BHe⁶⁺ at a bond length of 1, lowest δ state: bounding the electron's mean position along the axis from both sides by a moment bootstrap

An electron moves around two fixed nuclei on the z axis: A, of charge 5, at z = −0.5, and B, of charge 2, at z = 0.5. The boron nucleus is A, not B. The electron's distances are a from A and b from B. E is the lowest level with angular momentum 2 about the z axis. In atomic units, without the constant Coulomb energy between A and B,
  H = −∇²/2 + V, with V = −5/a − 2/b.
Take it as known from a trial state that E ≤ −2.49174. The trial state's other means are not bounds, however. The task is to bound the electron's mean position along the axis in the exact state, without a basis set.

Use the prolate spheroidal coordinates λ = a + b and μ = a − b, and let p = λ² − μ², so that λ ≥ 1, −1 ≤ μ ≤ 1 and V = 6μ/p − 14λ/p. The lowest state is unique and has no nodes beyond those that its symmetry forces, so it is χ times a function of λ and μ, where χ = (x + iy)². As ∇²χ = 0, ∇²(χf) = χΔf, where Δf = ∇²f + 2∇χ·∇f/χ. Then
  |∇λ|² = 4(λ² − 1)/p, |∇μ|² = 4(1 − μ²)/p, ∇λ·∇μ = 0, Δλ = 24λ/p, Δμ = −24μ/p.
The quantity to bound is the mean of O = λμ/2. In the trial state, which comes from a large variational calculation, this mean is about −0.257 (computed).

Let ψ be the lowest state, ⟨X⟩ the mean of X with weight |ψ|², and g = ∇ ln(ψ/χ). For any function f, ⟨f(H − E)⟩ = 0, which after integrating by parts reads
  ⟨f|g|²/2 + f(V − E) − Δf/4⟩ = 0.
For any vector field Y, integrating by parts gives
  ⟨Y·g + div Y/2⟩ = 0,
where div includes the weight |χ|², so that div(h∇v) = ∇h·∇v + hΔv. Here Y and ∇f must stay bounded near the charges, have no jumps, and grow at most like a power, so that no boundary term is left. The bootstrap keeps a few of these identities, forgets that they come from a wave function, and allows any probability distribution of the configuration and of g that satisfies them. The bound is the most extreme mean of any allowed distribution. An identity that this distribution already satisfies can't improve it alone. One that it violates may not either, if other distributions tie with it. To prove a bound, add the identities with multipliers, so that f and Y become sums. Completing the square in g gives
  ⟨f(V − E) − Δf/4 + div Y/2 − |Y|²/(2f)⟩ ≤ 0, provided that f ≥ 0.
As f ≥ 0, this stays true with E raised to −2.49174. Call the function in these brackets U. Then if O + U ≥ C everywhere, ⟨O⟩ ≥ C, and if O − U ≤ C everywhere, ⟨O⟩ ≤ C. “Proved” means that this was verified rigorously for all configurations by Bernstein subdivision. Proved bounds are rounded outwards. Limits are for ε → 0⁺, and a vanishing probability can still add to a mean that is large there. The distributions are rounded, so they meet even the kept identities only to within about 3% of their terms.

Each round scans a list of 26 simple identities for single additions, taking each f with its matching Y. It also looks for groups, by adding all the identities up to some degree and, if they gain, dropping the least useful in turn. It sets aside additions that gain too little, are numerically doubtful, or would bring more than 6 new identities or 14 in all. Of the rest it keeps the one with the largest estimate of ln(old gap/new gap)/(n + 1), even if another has a better bound. Here n is the number of identities added, and the gap is to the trial state's mean of O. Any other additions shown are picked afterwards, and only if their bounds are worse and don't nearly tie. The tests on the distributions also come afterwards, and play no part in the choice.

First the lower bound. Start with (1) and (2):
  (1) f = 1: ⟨|g|²⟩/2 + 6⟨μ/p⟩ − 14⟨λ/p⟩ − E = 0.
  (2) Y = ∇λ: ⟨∇λ·g⟩ + 12⟨λ/p⟩ = 0.
No bound is found with these alone, so the search first adds (3), (4) and (5):
  (3) Y = μ∇μ: ⟨μ∇μ·g⟩ + 2⟨1/p⟩ − 14⟨μ²/p⟩ = 0.
  (4) f = λ: ⟨λ|g|²⟩/2 − 6⟨λ/p⟩ − 14⟨λ²/p⟩ + 6⟨λμ/p⟩ − E⟨λ⟩ = 0.
  (5) Y = λ∇μ: ⟨λ∇μ·g⟩ − 12⟨λμ/p⟩ = 0.
With f = 2.66 + 0.201λ and Y = 3.57∇λ + (0.9λ − 0.4μ)∇μ, ⟨O⟩ ≥ −0.83 is proved.
The allowed distribution with the smallest ⟨O⟩ is about this one (computed), which no wave function has:
  probability 0.946 at λ = 3.17, μ = −0.34 (1.4 from A), with g = −1.08∇λ − 0.907∇μ
  probability 0.054 at λ = 2.6, μ = 1 (on the axis, 0.80 from B), with g = −1.12∇λ − 0.61∇μ
  probability 0.75ε at λ = 1/ε + 1, μ = −1 (far away, on the axis, on the side of A), with g = −4.48∇μ
  probability 0.0045ε at λ = 1, μ = ε − 1 (at A), with g = −1.25∇λ − 0.454∇μ

Round 1. Some of the candidate identities, tested on this distribution with E = −2.49174:
  (6) Y = ∇μ: ⟨∇μ·g⟩ − 12⟨μ/p⟩ = 0.
    Here the left side is −0.306 + 0.303 ≈ −0.003.
  (7) Y = μ∇λ: ⟨μ∇λ·g⟩ + 12⟨λμ/p⟩ = 0.
    Here the left side is 1.02 − 0.97 ≈ 0.05.
  (8) f = μ: ⟨μ|g|²⟩/2 + 6⟨μ/p⟩ − 14⟨λμ/p⟩ + 6⟨μ²/p⟩ − E⟨μ⟩ = 0.
    Here the left side is −0.60 − 0.15 + 1.13 + 0.14 − 0.67 ≈ −0.15.
  (9) Y = λ∇λ: ⟨λ∇λ·g⟩ + 14⟨λ²/p⟩ − 2⟨1/p⟩ = 0.
    Here the left side is −12.4 + 14.3 − 0.2 ≈ 1.7.
Adding identities to those kept so far would give (computed):
  (6): no gain (meaning under about 1% of what is left to gain)
  (7): no gain
  (7), (8) and (9): ⟨O⟩ ≥ −0.55
Keep (7), (8) and (9). Leaving one of them out would give, for example (computed):
  (7) and (8) alone: ⟨O⟩ ≥ −0.71
  (8) and (9) alone: ⟨O⟩ ≥ −0.60
With f = 2.4 + 0.56λ − 1.6μ and Y = (3.14 + 0.5λ − 1.3μ)∇λ + (0.8λ − 1.35μ)∇μ, ⟨O⟩ ≥ −0.56 is proved.
The allowed distribution with the smallest ⟨O⟩ is about this one (computed), which no wave function has:
  probability 0.724 at λ = 2.92, μ = −0.1 (1.4 from A), with g = −1.13∇λ − 0.589∇μ
  probability 0.12 at λ = 2.95, μ = −0.29 (1.3 from A), with g = −1.11∇λ − 0.609∇μ
  probability 0.059 at λ = 3.55, μ = −1 (on the axis, 1.3 from A), with g = −1.04∇λ − 0.7∇μ
  probability 0.054 at λ = 4, μ = −1 (on the axis, 1.5 from A), with g = −1.03∇λ − 0.729∇μ
  probability 0.043 at λ = 3, μ = 1 (on the axis, 1.0 from B), with g = −1.35∇λ − 0.423∇μ
  probability 0.47ε at λ = 1/ε + 1, μ = −1 (far away, on the axis, on the side of A), with g = −0.893∇λ − 1.43∇μ
  probability 0.0048ε at λ = 1, μ = ε − 1 (at A), with g = −1.08∇λ − 0.471∇μ

Round 2. Some of the candidate identities, tested on this distribution with E = −2.49174:
  (10) Y = λμ∇λ: ⟨λμ∇λ·g⟩ + 14⟨λ²μ/p⟩ − 2⟨μ/p⟩ = 0.
    Here the left side is 4.00 − 2.57 + 0.04 ≈ 1.47.
  (11) Y = λ²∇μ: ⟨λ²∇μ·g⟩ − 12⟨λ²μ/p⟩ = 0.
    Here the left side is −1.96 + 2.20 ≈ 0.24.
  (12) f = λ²μ: ⟨λ²μ|g|²⟩/2 + 2⟨μ/p⟩ − 8⟨λ²μ/p⟩ − 14⟨λ³μ/p⟩ + 6⟨λ²μ²/p⟩ − E⟨λ²μ⟩ = 0.
    Here the left side tends to −∞.
  (13) Y = λ²μ∇λ: ⟨λ²μ∇λ·g⟩ + 16⟨λ³μ/p⟩ − 4⟨λμ/p⟩ = 0.
    Here the left side tends to +∞.
  (14) f = λ²: ⟨λ²|g|²⟩/2 + 2⟨1/p⟩ − 14⟨λ²/p⟩ − 14⟨λ³/p⟩ + 6⟨λ²μ/p⟩ − E⟨λ²⟩ = 0.
    Here the left side tends to +∞.
  (15) Y = λ²∇λ: ⟨λ²∇λ·g⟩ + 16⟨λ³/p⟩ − 4⟨λ/p⟩ = 0.
    Here the left side tends to −∞.
  (6) as above.
    Here the left side is −0.229 + 0.219 ≈ −0.010.
Adding identities to those kept so far would give (computed):
  (10): ⟨O⟩ ≥ −0.382
  (11): ⟨O⟩ ≥ −0.519
  (12) and (13): no gain
  (14) and (15): ⟨O⟩ ≥ −0.452
  (6): no gain
Keep (10). With f = 3.02 + 0.5472λ − 1.98μ and Y = (3.53 + 0.6λ − 2μ + 0.114λμ)∇λ + (0.89λ − 1.63μ)∇μ, ⟨O⟩ ≥ −0.386 is proved.
The allowed distribution with the smallest ⟨O⟩ is about this one (computed), which no wave function has:
  probability 0.805 at λ = 2.84, μ = −0.09 (1.4 from A), with g = −1.13∇λ − 0.563∇μ
  probability 0.15 at λ = 4.4, μ = −1 (on the axis, 1.7 from A), with g = −1.04∇λ − 0.749∇μ
  probability 0.045 at λ = 3.9, μ = 1 (on the axis, 1.5 from B), with g = −1.36∇λ − 0.58∇μ
  probability 0.19ε at λ = 1/ε + 1, μ = −1 (far away, on the axis, on the side of A), with g = −0.888∇λ − 1.63∇μ
  probability 0.12ε at λ = 1/ε + 1, μ = 1 (far away, on the axis, on the side of B), with g = −1.3∇λ − 1.63∇μ
  probability 0.012ε at λ = 1, μ = ε − 1 (at A), with g = −1.08∇λ − 0.454∇μ

Round 3. Some of the candidate identities, tested on this distribution with E = −2.49174:
  (6) as above.
    Here the left side is −0.223 + 0.240 ≈ 0.017.
  (11) as above.
    Here the left side is −1.80 + 2.26 ≈ 0.46.
  (16) f = μ²: ⟨μ²|g|²⟩/2 − 2⟨1/p⟩ + 14⟨μ²/p⟩ − 14⟨λμ²/p⟩ + 6⟨μ³/p⟩ − E⟨μ²⟩ = 0.
    Here the left side is 0.506 − 0.234 + 0.254 − 0.792 − 0.066 + 0.502 ≈ 0.170.
  (17) Y = μ²∇λ: ⟨μ²∇λ·g⟩ + 12⟨λμ²/p⟩ = 0.
    Here the left side is −0.895 + 0.679 ≈ −0.216.
  (14) as above.
    Here the left side tends to +∞.
Adding identities to those kept so far would give (computed):
  (11): ⟨O⟩ ≥ −0.364
  (16) and (17): ⟨O⟩ ≥ −0.376
  (6) and (14): ⟨O⟩ ≥ −0.314
Keep (6) and (14). Leaving one of them out would give, for example (computed):
  (6) alone: no gain
  (14) alone: ⟨O⟩ ≥ −0.359
With f = 10.488 + 0.04λ − 2.04μ + 0.02λ² and Y = (10.84 + 0.3λ − 2μ + 0.12λμ)∇λ + (4 + 0.64λ − 2.43μ)∇μ, ⟨O⟩ ≥ −0.317 is proved.
The allowed distribution with the smallest ⟨O⟩ is about this one (computed), which no wave function has:
  probability 0.463 at λ = 2.53, μ = −0.13 (1.2 from A), with g = −1.08∇λ − 0.54∇μ
  probability 0.36 at λ = 4.77, μ = −0.51 (2.1 from A), with g = −1.07∇λ − 0.681∇μ
  probability 0.087 at λ = 2.39, μ = 0.34 (1.0 from B), with g = −1.1∇λ − 0.47∇μ
  probability 0.072 at λ = 5.1, μ = 1 (on the axis, 2.1 from B), with g = −1.2∇λ − 0.527∇μ
  probability 0.018 at λ = 1.8, μ = −1 (on the axis, 0.40 from A), with g = −1.04∇λ − 0.599∇μ

Round 4. Some of the candidate identities, tested on this distribution with E = −2.49174:
  (18) Y = λμ∇μ: ⟨λμ∇μ·g⟩ + 2⟨λ/p⟩ − 14⟨λμ²/p⟩ = 0.
    Here the left side is 0.108 + 0.652 − 0.790 ≈ −0.030.
  (12) as above.
    Here the left side is −4.55 − 0.03 + 1.34 + 8.84 + 1.28 − 6.43 ≈ 0.45.
  (13) as above.
    Here the left side is 9.3 − 10.1 + 0.2 ≈ −0.6.
  (19) f = λμ: ⟨λμ|g|²⟩/2 + 6⟨λμ²/p⟩ − 14⟨λ²μ/p⟩ − E⟨λμ⟩ = 0.
    Here the left side is −1.14 + 0.34 + 2.34 − 1.55 ≈ −0.01.
  (17) as above.
    Here the left side is −0.874 + 0.677 ≈ −0.197.
  (11) as above.
    Here the left side is −1.87 + 2.00 ≈ 0.13.
Adding identities to those kept so far would give (computed):
  (18): ⟨O⟩ ≥ −0.313
  (12) and (13): ⟨O⟩ ≥ −0.308
  (18) and (19): ⟨O⟩ ≥ −0.292
  (17): ⟨O⟩ ≥ −0.307
  (11): ⟨O⟩ ≥ −0.307
  (19): ⟨O⟩ ≥ −0.312
Keep (18) and (19). With f = 8.3027 − 0.013λ − 0.3μ + 0.017λ² − 0.65λμ and Y = (8.564 + 0.2λ − 0.3μ − 0.6λμ)∇λ + (4 + 0.196λ − 1.16μ − 0.35λμ)∇μ, ⟨O⟩ ≥ −0.294 is proved.

Now the upper bound. Start with (1) and (2).
No bound is found with these alone, so the search first adds (4).
With f = 0.3 + 0.3λ and Y = 1.4∇λ, ⟨O⟩ ≤ 1.9 is proved.
The allowed distribution with the largest ⟨O⟩ is about this one (computed), which no wave function has:
  probability 0.907 at λ = 4.2, μ = 1 (on the axis, 1.6 from B), with g = −0.897∇λ
  probability 0.093 at λ = 1.7, μ = −1 (on the axis, 0.35 from A), with g = −1.73∇λ

Round 1. Some of the candidate identities, tested on this distribution with E = −2.49174:
  (18) as above.
    Here the left side is 0 + 0.63 − 4.38 ≈ −3.75.
  (6) as above.
    Here the left side is 0 − 0.0636 ≈ −0.0636.
  (3) as above.
    Here the left side is 0 + 0.21 − 1.45 ≈ −1.24.
Adding identities to those kept so far would give (computed):
  (18): ⟨O⟩ ≤ 0.64
  (6): no gain
  (3): ⟨O⟩ ≤ 0.79
Keep (18). With f = 1.44 + 0.23λ and Y = 2.4∇λ − 0.5λμ∇μ, ⟨O⟩ ≤ 0.65 is proved.
The allowed distribution with the largest ⟨O⟩ is about this one (computed), which no wave function has:
  probability 0.85 at λ = 3.09, μ = 0.09 (1.5 from B), with g = −1.12∇λ + 0.065∇μ
  probability 0.15 at λ = 7, μ = 1 (on the axis, 3.0 from B), with g = −0.787∇λ + 1.15∇μ
  probability 0.043ε at λ = 1, μ = ε − 1 (at A), with g = −1.44∇λ − 0.3∇μ

Round 2. Some of the candidate identities, tested on this distribution with E = −2.49174:
  (6) as above.
    Here the left side is 0.023 + 0.124 ≈ 0.147.
  (8) as above.
    Here the left side is 0.358 − 0.062 − 0.352 + 0.152 + 0.564 ≈ 0.660.
  (9) as above.
    Here the left side is −13.8 + 14.4 − 0.2 ≈ 0.4.
  (7) as above.
    Here the left side is −0.779 + 0.302 ≈ −0.477.
Adding identities to those kept so far would give (computed):
  (6), (8) and (9): ⟨O⟩ ≤ 0.15
  (7) and (8): ⟨O⟩ ≤ 0.41
  (6): ⟨O⟩ ≤ 0.57
Keep (6), (8) and (9). Leaving one of them out would give, for example (computed):
  (6) and (9) alone: ⟨O⟩ ≤ 0.36
  (6) and (8) alone: ⟨O⟩ ≤ 0.34
With f = 3.6 + 0.65λ + 0.5μ and Y = (4.44 + 0.6λ)∇λ + (2 − 0.26λμ)∇μ, ⟨O⟩ ≤ 0.18 is proved.

Round 3. Adding identities to those kept so far would give (computed):
  (3): no gain
  (10): ⟨O⟩ ≤ −0.07
  (5): ⟨O⟩ ≤ 0.14
Keep (10). With f = 3.09 + 0.636λ + 0.32μ and Y = (3.58 + 0.7λ − 0.113λμ)∇λ + (1.5 − 0.27λμ)∇μ, ⟨O⟩ ≤ −0.06 is proved.
The allowed distribution with the largest ⟨O⟩ is about this one (computed), which no wave function has:
  probability 0.6936 at λ = 2.92, μ = −0.32 (1.3 from A), with g = −1.18∇λ − 0.362∇μ
  probability 0.29 at λ = 3.13, μ = 0.46 (1.3 from B), with g = −1.07∇λ − 0.21∇μ
  probability 0.016 at λ = 2.5, μ = 1 (on the axis, 0.75 from B), with g = −1.01∇λ − 0.17∇μ
  probability 0.0004 at λ = 1.2, μ = −1 (on the axis, 0.10 from A), with g = −1.29∇λ − 0.516∇μ
  probability 0.24ε at λ = 1/ε + 1, μ = 1 (far away, on the axis, on the side of B), with g = −0.923∇λ + 0.425∇μ
  probability 0.18ε at λ = 1/ε + 1, μ = −1 (far away, on the axis, on the side of A), with g = −1.28∇λ − 0.425∇μ

Round 4. Some of the candidate identities, tested on this distribution with E = −2.49174:
  (5) as above.
    Here the left side is −0.375 + 0.322 ≈ −0.053.
  (14) as above.
    Here the left side tends to +∞.
  (15) as above.
    Here the left side tends to −∞.
  (20) Y = μ²∇μ: ⟨μ²∇μ·g⟩ + 4⟨μ/p⟩ − 16⟨μ³/p⟩ = 0.
    Here the left side is −0.0152 − 0.0412 − 0.0382 ≈ −0.0946.
  (16) as above.
    Here the left side is 0.342 − 0.233 + 0.263 − 0.747 + 0.014 + 0.371 ≈ 0.010.
  (17) as above.
    Here the left side is −0.607 + 0.640 ≈ 0.033.
  (3) as above.
    Here the left side is 0.025 + 0.233 − 0.263 ≈ −0.005.
  (19) as above.
    Here the left side is −0.851 + 0.320 + 0.988 − 0.327 ≈ 0.130.
Adding identities to those kept so far would give (computed):
  (5): ⟨O⟩ ≤ −0.068
  (14) and (15): ⟨O⟩ ≤ −0.108
  (20): no gain
  (16) and (17): no gain
  (3), (14), (19) and (20): ⟨O⟩ ≤ −0.211
Keep (3), (14), (19) and (20). Leaving one of them out would give, for example (computed):
  (3), (14) and (20) alone: ⟨O⟩ ≤ −0.183
  (3), (19) and (20) alone: ⟨O⟩ ≤ −0.111
With f = 7.648 + 0.128λ + 0.034μ + 0.014λ² + 0.74λμ and Y = (7.888 + 0.32λ + 0.71λμ)∇λ + (4 − 0.9μ + 0.219λμ − 0.3μ²)∇μ, ⟨O⟩ ≤ −0.209 is proved.

Together, −0.294 ≤ ⟨O⟩ ≤ −0.209.